Local energies for the quantum Fredrickson–Andersen model on a pentagon

The bonds ⟨ij⟩ are 1–2, 1–5, 2–3, 3–4, 4–5. Each site is 0 or 1 (excited, at energy δ), and at least one is excited. A site flips with amplitude −g times its number of excited neighbours. Enclose the lowest eigenvalue E₀ for
  (a) g = 1; δ = 1
  (b) g = 2; δ = 3
  (c) g = 1; δ = 3

Bounds are rounded outwards (lower ones down, upper ones up). Percentages come from the rounded numbers as printed.

(a) No off-diagonal element is positive, so by Perron–Frobenius some ground state is nonnegative and has every symmetry. Up to the site permutations (1 2 3 4 5) and (1 2)(3 5), the amplitudes (with their weights) are ψ₁ on 10000 (5), ψ₂ on 11000 (5), ψ₃ on 10100 (5), ψ₄ on 11100 (5), ψ₅ on 11010 (5), ψ₆ on 11110 (5), ψ₇ on 11111 (1). The weight w counts the configurations that share an amplitude. H is symmetric for the squared norm Σ wψ², and ⟨H⟩ = Σ wψ(Hψ)/Σ wψ². On the amplitudes, H acts as
  (Hψ)₁ = ψ₁ − 2ψ₂
  (Hψ)₂ = −2ψ₁ + 2ψ₂ − 2ψ₄
  (Hψ)₃ = 2ψ₃ − 2ψ₄ − 2ψ₅
  (Hψ)₄ = −2ψ₂ − 2ψ₃ + 3ψ₄ − 2ψ₆
  (Hψ)₅ = −2ψ₃ + 3ψ₅ − 4ψ₆
  (Hψ)₆ = −2ψ₄ − 4ψ₅ + 4ψ₆ − 2ψ₇
  (Hψ)₇ = −10ψ₆ + 5ψ₇
The row sums are −1, −2, −2, −3, −3, −4, −5, so E₀ ≥ −5 (Gershgorin).

For any positive ψ, the lowest level is a weighted average of the entry-by-entry ratios Hψ/ψ, as the overlap of ψ with that nonnegative ground state shows. So the least ratio is a lower bound (Barta), while ⟨H⟩ is an upper bound. ψ = (1, 2, 3, 4, 4, 5, 6) gives Hψ = (−3, −6, −10, −8, −14, −16, −20), with ratios of about −3, −3, −3.33, −2, −3.5, −3.2, −3.33. The least gives E₀ ≥ −7/2 = −3.5, and ⟨H⟩ = (−15 − 60 − 150 − 160 − 280 − 400 − 120)/(5 + 20 + 45 + 80 + 80 + 125 + 36) = −1185/391 ≤ −3.0306.

ψ = (2, 4, 7, 8, 10, 12, 15) gives Hψ = (−6, −12, −22, −22, −32, −38, −45), with ratios of about −3, −3, −3.14, −2.75, −3.2, −3.17, −3. The least gives E₀ ≥ −16/5 = −3.2, and ⟨H⟩ = (−60 − 240 − 770 − 880 − 1600 − 2280 − 675)/(20 + 80 + 245 + 320 + 500 + 720 + 225) = −1301/422 ≤ −3.0829.

ψ = (11, 22, 41, 44, 60, 71, 88) gives Hψ = (−33, −66, −126, −136, −186, −220, −270), with ratios of about −3, −3, −3.07, −3.09, −3.1, −3.10, −3.07. The least gives E₀ ≥ −31/10 = −3.1, and ⟨H⟩ = (−1815 − 7260 − 25830 − 29920 − 55800 − 78100 − 23760)/(605 + 2420 + 8405 + 9680 + 18000 + 25205 + 7744) ≤ −3.0875.

Hence −3.1 ≤ E₀ ≤ −3.0875, a gap of 0.31% of the trial energy's depth below the best unsymmetrized configuration (at 1). Numerically (uncertified) E₀ ≈ −3.0877, so the lower bound has 98% of the slack.

(b) Now
  (Hψ)₁ = 3ψ₁ − 4ψ₂
  (Hψ)₂ = −4ψ₁ + 6ψ₂ − 4ψ₄
  (Hψ)₃ = 6ψ₃ − 4ψ₄ − 4ψ₅
  (Hψ)₄ = −4ψ₂ − 4ψ₃ + 9ψ₄ − 4ψ₆
  (Hψ)₅ = −4ψ₃ + 9ψ₅ − 8ψ₆
  (Hψ)₆ = −4ψ₄ − 8ψ₅ + 12ψ₆ − 4ψ₇
  (Hψ)₇ = −20ψ₆ + 15ψ₇
The row sums are −1, −2, −2, −3, −3, −4, −5, so E₀ ≥ −5.

ψ = (2, 2, 3, 3, 4, 4, 5) gives Hψ = (−2, −8, −10, −9, −8, −16, −5), with ratios of about −1, −4, −3.33, −3, −2, −4, −1. The least gives E₀ ≥ −4, and ⟨H⟩ = (−20 − 80 − 150 − 135 − 160 − 320 − 25)/(20 + 20 + 45 + 45 + 80 + 80 + 25) = −178/63 ≤ −2.8253.

ψ = (4, 6, 9, 9, 11, 12, 14) gives Hψ = (−12, −16, −26, −27, −33, −36, −30), with ratios of about −3, −2.67, −2.89, −3, −3, −3, −2.14. The least gives E₀ ≥ −3, and ⟨H⟩ = (−240 − 480 − 1170 − 1215 − 1815 − 2160 − 420)/(80 + 180 + 405 + 405 + 605 + 720 + 196) = −7500/2591 ≤ −2.8946.

ψ = (23, 34, 52, 52, 64, 69, 77) gives Hψ = (−67, −96, −152, −152, −184, −200, −225), with ratios of about −2.91, −2.82, −2.92, −2.92, −2.875, −2.90, −2.92. The least gives E₀ ≥ −38/13 ≥ −2.9231, and ⟨H⟩ = (−7705 − 16320 − 39520 − 39520 − 58880 − 69000 − 17325)/(2645 + 5780 + 13520 + 13520 + 20480 + 23805 + 5929) ≤ −2.8976.

Hence −2.9231 ≤ E₀ ≤ −2.8976, a gap of 0.43% of the trial energy's depth below the best unsymmetrized configuration (at 3). Numerically E₀ ≈ −2.8977, so the lower bound has over 99% of the slack.

(c) Now
  (Hψ)₁ = 3ψ₁ − 2ψ₂
  (Hψ)₂ = −2ψ₁ + 6ψ₂ − 2ψ₄
  (Hψ)₃ = 6ψ₃ − 2ψ₄ − 2ψ₅
  (Hψ)₄ = −2ψ₂ − 2ψ₃ + 9ψ₄ − 2ψ₆
  (Hψ)₅ = −2ψ₃ + 9ψ₅ − 4ψ₆
  (Hψ)₆ = −2ψ₄ − 4ψ₅ + 12ψ₆ − 2ψ₇
  (Hψ)₇ = −10ψ₆ + 15ψ₇
The row sums are 1, 2, 2, 3, 3, 4, 5, so E₀ ≥ 1.

ψ = (4, 3, 2, 2, 2, 2, 2) gives Hψ = (6, 6, 4, 4, 6, 8, 10), with ratios 1.5, 2, 2, 2, 3, 4, 5. The least gives E₀ ≥ 3/2 = 1.5, and ⟨H⟩ = (120 + 90 + 40 + 40 + 60 + 80 + 20)/(80 + 45 + 20 + 20 + 20 + 20 + 4) = 450/209 ≤ 2.1532.

ψ = (15, 9, 3, 4, 2, 2, 2) gives Hψ = (27, 16, 6, 8, 4, 4, 10), with ratios of about 1.8, 1.78, 2, 2, 2, 2, 5. The least gives E₀ ≥ 16/9 ≥ 1.7777, and ⟨H⟩ = (2025 + 720 + 90 + 160 + 40 + 40 + 20)/(1125 + 405 + 45 + 80 + 20 + 20 + 4) = 3095/1699 ≤ 1.8217.

ψ = (69, 41, 12, 17, 8, 8, 7) gives Hψ = (125, 74, 22, 31, 16, 16, 25), with ratios of about 1.81, 1.80, 1.83, 1.82, 2, 2, 3.57. The least gives E₀ ≥ 74/41 ≥ 1.8048, and ⟨H⟩ = (43125 + 15170 + 1320 + 2635 + 640 + 640 + 175)/(23805 + 8405 + 720 + 1445 + 320 + 320 + 49) ≤ 1.8169.

Hence 1.8048 ≤ E₀ ≤ 1.8169, a gap of 1.0% of the trial energy's depth below the best unsymmetrized configuration (at 3). Numerically E₀ ≈ 1.8158, so the lower bound has 91% of the slack.